Be₂⁷⁺ at a bond length of 3, lowest δu state: a short moment bootstrap, with its complete proof

An electron moves around two fixed nuclei on the z axis: A, of charge 4, at z = −1.5, and B, of charge 4, at z = 1.5. Its distances are a from A and b from B. E is the lowest level with angular momentum 2 about the z axis that is odd in z. In atomic units, without the constant Coulomb energy between A and B,
  H = −∇²/2 + V, with V = −4/a − 4/b.
A large variational calculation gives a computed E, which guides the searches but is not used in the proofs. The task is to bound E from both sides without a basis set, by a proof that can be checked by hand.

Use the prolate spheroidal coordinates λ = (a + b)/3 and μ = (a − b)/3, and let p = λ² − μ², so that λ ≥ 1, −1 ≤ μ ≤ 1 and V = −16λ/(3p). The lowest state is unique and has no nodes beyond those that its symmetry forces, so it is χ times a function of λ and μ that is even in μ, where χ = (x + iy)²z. As ∇²χ = 0, ∇²(χf) = χΔf, where Δf = ∇²f + 2∇χ·∇f/χ. Then
  |∇λ|² = 4(λ² − 1)/(9p), |∇μ|² = 4(1 − μ²)/(9p), ∇λ·∇μ = 0, Δλ = 32λ/(9p) − 8/(9λp), Δμ = 8/(9μp) − 32μ/(9p).

Let ψ be the lowest state, ⟨X⟩ the mean of X with weight |ψ|², and g = ∇ ln(ψ/χ). For any function f, ⟨f(H − E)⟩ = 0, which after integrating by parts reads
  ⟨f|g|²/2 + f(V − E) − Δf/4⟩ = 0.
For any vector field Y, integrating by parts gives
  ⟨Y·g + div Y/2⟩ = 0,
where div includes the weight |χ|², so that div(h∇v) = ∇h·∇v + hΔv. Here Y and ∇f must stay bounded near the charges, have no jumps, and grow at most like a power, so that no boundary term is left. The bootstrap keeps a few of these identities, forgets that they come from a wave function, and allows any probability distribution of the configuration and of g that satisfies them. The bound is the lowest energy of any allowed distribution. An identity that this distribution already satisfies can't improve it alone. One that it violates may not either, if other distributions tie with it. To prove a bound, add the identities with multipliers, so that f and Y become sums. Completing the square in g gives
  ⟨f(V − E) − Δf/4 + div Y/2 − |Y|²/(2f)⟩ ≤ 0, provided that f ≥ 0.
So if the function in these brackets is nowhere negative with E₀ in place of E, then (E − E₀)⟨f⟩ ≥ 0, and E ≥ E₀. “Proved” means that this was verified rigorously for all configurations by Bernstein subdivision. Proved bounds are rounded outwards, the window comes from the printed bounds, and its percentage is rounded up. Limits are for ε → 0⁺, and a vanishing probability can still add to a mean that is large there. The distributions are rounded, so they meet even the kept identities only to within about 3% of their terms.

Each round scans a list of 8 simple identities for single additions, taking each f with its matching Y. It also looks for groups, by adding all the identities up to some degree and, if they gain, dropping the least useful in turn. It sets aside additions that gain too little, are numerically doubtful, or would bring more than 6 new identities or 9 in all. Of the rest it keeps the one with the largest estimate of ln(old gap/new gap)/(n + 1), even if another has a better bound. Here n is the number of identities added, and the gap is to the computed E. Any other additions shown are picked afterwards, and only if their bounds are worse and don't nearly tie. The tests on the distributions also come afterwards, and play no part in the choice.

Start with (1) and (2):
  (1) f = 1: ⟨|g|²⟩/2 − 16⟨λ/p⟩/3 − E = 0.
  (2) Y = ∇λ: ⟨∇λ·g⟩ + 16⟨λ/p⟩/9 − 4⟨1/(λp)⟩/9 = 0.
With f = 1 and Y = 4∇λ, E ≥ −3.56 is proved.
The allowed distribution with the lowest energy is about this one (computed), which no wave function has:
  probability 1 at λ = 1/ε + 1, μ = 0 (far away, in the midplane), with g = −4∇λ
  probability 2.7ε at λ = 1 + ε, μ = 1 (at B), with g = −4∇λ

Round 1. Some of the candidate identities, tested on this distribution with E = −3.56:
  (3) Y = μ²∇λ: ⟨μ²∇λ·g⟩ + 16⟨λμ²/p⟩/9 − 4⟨μ²/(λp)⟩/9 = 0.
    Here the left side is 0 + 2.40 − 0.60 ≈ 1.80.
  (4) f = λ: ⟨λ|g|²⟩/2 + 2⟨1/(λp)⟩/9 − 8⟨λ/p⟩/9 − 16⟨λ²/p⟩/3 − E⟨λ⟩ = 0.
    Here the left side tends to +∞.
Adding identities to those kept so far would give (computed):
  (3): no gain (meaning under about 1% of what is left to gain)
  (4): E ≥ −2.52
Keep (4). With f = 1 + 0.13λ and Y = 4.6∇λ, E ≥ −2.53 is proved.
The allowed distribution with the lowest energy is about this one (computed), which no wave function has:
  probability 1 at λ = 1.75, μ = 1 (on the axis, 1.1 from B), with g = −3.75∇λ
  probability 0.41ε at λ = 1 + ε, μ = 1 (at B), with g = −4.07∇λ

Round 2. Some of the candidate identities, tested on this distribution with E = −2.53:
  (5) f = λ²: ⟨λ²|g|²⟩/2 + 2⟨1/p⟩/3 − 2⟨λ²/p⟩ − 16⟨λ³/p⟩/3 − E⟨λ²⟩ = 0.
    Here the left side is 9.6 + 0.5 − 3.4 − 15.0 + 7.7 ≈ −0.6.
  (6) Y = λ²∇λ: ⟨λ²∇λ·g⟩ + 20⟨λ³/p⟩/9 − 8⟨λ/p⟩/9 = 0.
    Here the left side is −5.10 + 6.23 − 0.94 ≈ 0.19.
  (7) f = μ²: ⟨μ²|g|²⟩/2 − 2⟨1/p⟩/3 + 2⟨μ²/p⟩ − 16⟨λμ²/p⟩/3 − E⟨μ²⟩ = 0.
    Here the left side is 3.13 − 0.46 + 1.38 − 5.62 + 2.53 ≈ 0.96.
  (3) as above.
    Here the left side is −1.67 + 1.87 − 0.21 ≈ −0.01.
Adding identities to those kept so far would give (computed):
  (5) and (6): no gain
  (3) and (7): E ≥ −2.03
Keep (3) and (7). Leaving one of them out would give, for example (computed):
  (7) alone: E ≥ −2.36
  (3) alone: no gain
With none left out, the optimum is near f = 1 + 0.255λ + 2.34μ² and Y = (4.63 + 7.56μ²)∇λ.
One more round was tried, but did not end in a better proved bound. The best bound proved along the way, by Bernstein subdivision, is E ≥ −2.04, with f = 1 + 0.3λ + 2.4μ² and Y = (5 + 7.6μ²)∇λ.

For a short proof, settle for E₀ = −2.05. Try larger and larger scales for the multipliers, rounding them to whole numbers one at a time and optimizing the rest again. The shortest proof found has f = 9 + 2λ + 21μ² and Y = (40 + 68μ²)∇λ. Then
  Δf = −8(2/λ − 63 − 8λ + 189μ²)/(9p)
  div Y = −32(10/λ − 40λ + 17μ²/λ − 68λμ²)/(9p)
  |Y|² = 4(40 + 68μ²)²(λ² − 1)/(9p)
  U = f(V − E₀) − Δf/4 + div Y/2 = (−4(39 + 68μ²)/λ − 2(63 − 96λ + 48λ² − 189μ² − 40λμ²) + 18.45p(9 + 2λ + 21μ²))/(9p)
No term of f is negative, so it remains to show that 2fU ≥ |Y|². Multiply by D = 90λ(λ² − μ²), which is positive:
  2DU = −3120 − 2520λ + 3840λ² − 5440μ² + 1401λ³ + 4239λμ² + 738λ⁴ + 862λ²μ² + 7749λ³μ² − 7749λμ⁴
  D|Y|² = −64000λ + 64000λ³ − 217600λμ² + 217600λ³μ² − 184960λμ⁴ + 184960λ³μ⁴
  N = D(2fU − |Y|²) = −28080 + 35080λ + 29520λ² − 114480μ² − 43711λ³ + 191951λμ² + 9444λ⁴ + 96876λ²μ² − 114240μ⁴ + 1476λ⁵ − 116714λ³μ² + 204238λμ⁴ + 30996λ⁴μ² + 2604λ²μ⁴ − 22231λ³μ⁴ − 162729λμ⁶
Using the symmetry, put λ = 1 + v, with 0 ≤ μ ≤ 1 and v ≥ 0. Then
  N = 3729 + 8143v + 88629μ² − 30189v² + 159545μ²v + 8825v³ + 70371μ⁴ − 67290μ²v² + 16824v⁴ + 142753μ⁴v + 7270μ²v³ + 1476v⁵ − 162729μ⁶ − 64089μ⁴v² + 30996μ²v⁴ − 162729μ⁶v − 22231μ⁴v³
    = 40μ²v(50 + 31μ²)(6 − 5v)² + 2000v(1 − v)²(4 + 15μ²v + 8μ⁴v) + 1600μ²v²(μ² − v)² + 3600(1 − 2v²)²(1 − μ⁴) + (1 − μ²)(129 + 73971μ⁴ + 19878μ²v² + 604v⁴ + 98113μ⁴v + 17206μ²v³) + (1 − μ⁴)(88758μ² + 211v² + 64616μ²v + 825v³ + 1600μ²v² + 1600v⁴) + 143v + 22929μ²v + 1232μ²v² + 220v⁴ + 64μ²v³ + 1476v⁵
In the final forms, every term is a product of squares and of factors that are nonnegative in the allowed ranges, so N ≥ 0 everywhere, and E ≥ −2.05.

For an upper bound, try ψ = χP exp(−S), with S = αλ and P a polynomial. With the parameters optimized (computed), a constant polynomial gives −1.813.
For one more term in it, seven candidates are tried. The best, and a few of those that do clearly worse, would give:
  λ: −1.813
  μ²: −1.825
  μ⁴: −1.823
  λ²μ²: −1.822
Keep μ².

Take S = 23λ/8 and P = 2 + μ². By the variational principle E ≤ ⟨WP² + |∇P|²/2⟩/⟨P²⟩, where ⟨X⟩ is now the mean of X with weight |χ|² exp(−2S). Here
  W = V + ΔS/2 − |∇S|²/2 = −(368/λ − 529 + 64λ + 529λ²)/(288p)
  P² = 4 + 4μ² + μ⁴
  |∇P|²/2 = 8(μ² − μ⁴)/(9p)
The volume element times |χ|² is proportional to λ²μ²(1 − μ²)²(λ² − 1)²(λ² − μ²), with μ from 0 to 1 and λ from 1 to ∞. Every integrand is then a polynomial times exp(−kλ), and the integrals Aₙ of λⁿ exp(−kλ) obey Aₙ = A₀ + nAₙ₋₁/k.
With the exact means, ⟨P²⟩ ≈ 5.4183 and ⟨WP² + |∇P|²/2⟩ ≈ −9.8862, which proves E ≤ −1.824.

Together, −2.05 ≤ E ≤ −1.824, a window of 0.226. The continuum for this symmetry starts at 0, so the state is bound, and the window is at most 13% of its binding energy.